Local-energy lower bounds in the S sector of charges −1, −1, +4 with masses 2, 1, 6

Particles 1, 2 and 3 have charges −1, −1, +4 and masses 2, 1, 6, and move in continuous space. With ħ = 1,
H = p₁²/4 + p₂²/2 + p₃²/12 − 4/r₁ − 4/r₂ + 1/r₁₂,
where r₁ and r₂ are measured from particle 3 and p₃ = −p₁ − p₂.
The S sector has L = 0 and even parity. Its continuum starts at E∞ = −12, the 1s energy of the pair (1, 3), whose reduced mass is 1.5. Bound the bottom E₁ of its spectrum from below without knowing any higher level, with gaps relative to the binding energy B = E∞ − E₁.

Bounds and the final range are rounded outwards (lower ends down, upper ends up). Gaps come from the printed numbers.

Barta's inequality. Take φ = exp(−S), which needn't be normalizable. Writing ψ = φf gives ⟨H⟩ = ∫ |φ|² Σᵢ|∇ᵢf|²/(2mᵢ) + ⟨Hφ/φ⟩, so E₁ is at least the infimum of the local energy Hφ/φ = V + Σᵢ(ΔᵢS − |∇ᵢS|²)/(2mᵢ). The poles of the potential V cancel if S's slope in each distance is exactly that pair's reduced mass times its attraction, here 1.5 × 4, (6/7) × 4 and −(2/3) × 1. That gives S₀ = 6r₁ + (24/7)r₂ − (2/3)r₁₂ and, with θᵢ the angle at particle i,
Hφ/φ = −403/21 + 2 cos θ₁ + (16/7) cos θ₂ − (24/7) cos θ₃.
This is least on a straight line, since a stationary triangle would need all three cosines' coefficients to share a strict sign. With particle 1, 2 or 3 in the middle it is −67/3, −481/21 or −241/21, so E₁ ≥ −481/21. Dropping the repulsion and p₃² gives −24, which is worse. From above, 140 Hylleraas terms give E₁ ≤ −16.3872, which sets the scale B ≈ 4.387.

Cubic corrections. Take S = S₀ + P/(ℓ² + r₁² + r₂²) with ℓ = 0.7, where the cubic P leaves those slopes unchanged wherever two particles meet. Hφ/φ is concave in P, so the best P solves a convex problem. Its terms were dropped one at a time, always the one least missed on a sample of triangles. The table admits them in the reverse order, and gives the best bound so far:
term added | E₁ ≥ | gap/B
r₁₂² | −481/21 | 1.5
r₁³ | −22.38 | 1.4
r₂³ | −19.54 | 0.72
r₂(r₁² − r₁₂²) | −18.91 | 0.58
r₁(r₂² − r₁₂²) | −18.73 | 0.53
[r₁r₂(r₁ + r₂ − r₁₂) + r₁₂(r₁² + r₂²)/2] | −18.73 | 0.53
r₁₂³ | −18.08 | 0.39
r₁² | −18.01 | 0.37
r₂² | −17.97 | 0.36
r₁₂(r₁² − r₂²) | −17.95 | 0.36
With all the terms, ℓ = 0.09 gives −18.94, ℓ = 0.3 gives −18.25 and ℓ = 2 gives −18.59.

Certificates. Clearing denominators turns Hφ/φ − E into a polynomial of degree 11, and its Bernstein coefficients are checked to be nonnegative on boxes of size and shape that cover all triangles, however large. With P's coefficients rounded, which can cost a little,
P = 0.71r₁₂² − 1.7r₁³ − 1.4r₂³ proves E₁ ≥ −19.57;
P = 0.6r₁₂² − 1.2r₁³ − 0.74r₂³ − 0.41r₂(r₁² − r₁₂²) proves E₁ ≥ −18.93;
P = 0.12r₁² + 0.59r₁₂² − 1.6r₁³ − 1.2r₂³ − 0.51r₁₂³ − 0.67r₁(r₂² − r₁₂²) − 0.79r₂(r₁² − r₁₂²) + 0.94[r₁r₂(r₁ + r₂ − r₁₂) + r₁₂(r₁² + r₂²)/2] proves E₁ ≥ −18.09. On a few triangles, the local energy of S₀ compares as follows with that for the last P, whose three parts use the unrounded slopes:
r₁, r₂, r₁₂ | Hφ/φ for S₀ | S's three slopes | V | terms linear in S | quadratic term | Hφ/φ
0.2, 0.4, 0.2 | −22.3 | 5.90, 2.82, −0.125 | −25.00 | 26.99 | −19.04 | −17.05
0.2, 0.4, 0.4 | −17.5 | 5.88, 2.84, 0.212 | −27.50 | 27.76 | −17.65 | −17.39
0.2, 0.4, 0.6 | −11.5 | 5.91, 2.90, 0.371 | −28.3 | 27.6 | −16.0 | −16.7
0.2, 1, 1.2 | −11.5 | 6.07, 2.05, 0.465 | −23.2 | 22.7 | −15.2 | −15.7
0.4, 0.2, 0.2 | −22.9 | 5.24, 3.35, −0.139 | −25.0 | 27.3 | −18.7 | −16.4
0.4, 2, 2 | −17.1 | 6.11, 1.96, 0.373 | −11.5 | 11.4 | −15.8 | −15.9
0.6, 0.8, 1 | −16.2 | 5.28, 2.49, 0.499 | −10.7 | 8.8 | −14.9 | −16.8
1, 0.4, 0.8 | −20.3 | 4.29, 3.50, 0.371 | −12.8 | 13.5 | −15.3 | −14.6

What holds the cubic bound down at ℓ = 0.7. The dual optimum (uncertified) is a distribution over the triangles where Hφ/φ is least. Each row merges nearby triangles and shows the heaviest:
weight | r₁, r₂, r₁₂
52% | 0.326, 0.500, 0.698
16% | 0.081, 0.344, 0.263 (flat)
12% | infinitely large, as 1.00 : 0.51 : 0.49 (flat)
11% | 0.284, ≈ 0, 0.284 (flat)
8% | 0.046, 0.357, 0.311 (flat)
1% | all others

Higher degrees. Take S = S₀ + P/(ℓ² + r₁² + r₂²)ⁿ, with P of degree 2n + 1 and ℓ from a coarse scan:
n | coefficients | ℓ | E₁ ≥ | gap/B | seconds
1 | 10 | 0.7 | −17.95 | 0.36 | 0.6
2 | 40 | 0.5 | −16.612 | 0.051 | 4
3 | 98 | 0.3 | −16.4271 | 0.0091 | 30
So −16.4271 ≤ E₁ ≤ −16.3872. The binding energy lies between 4.3872 and 4.4271.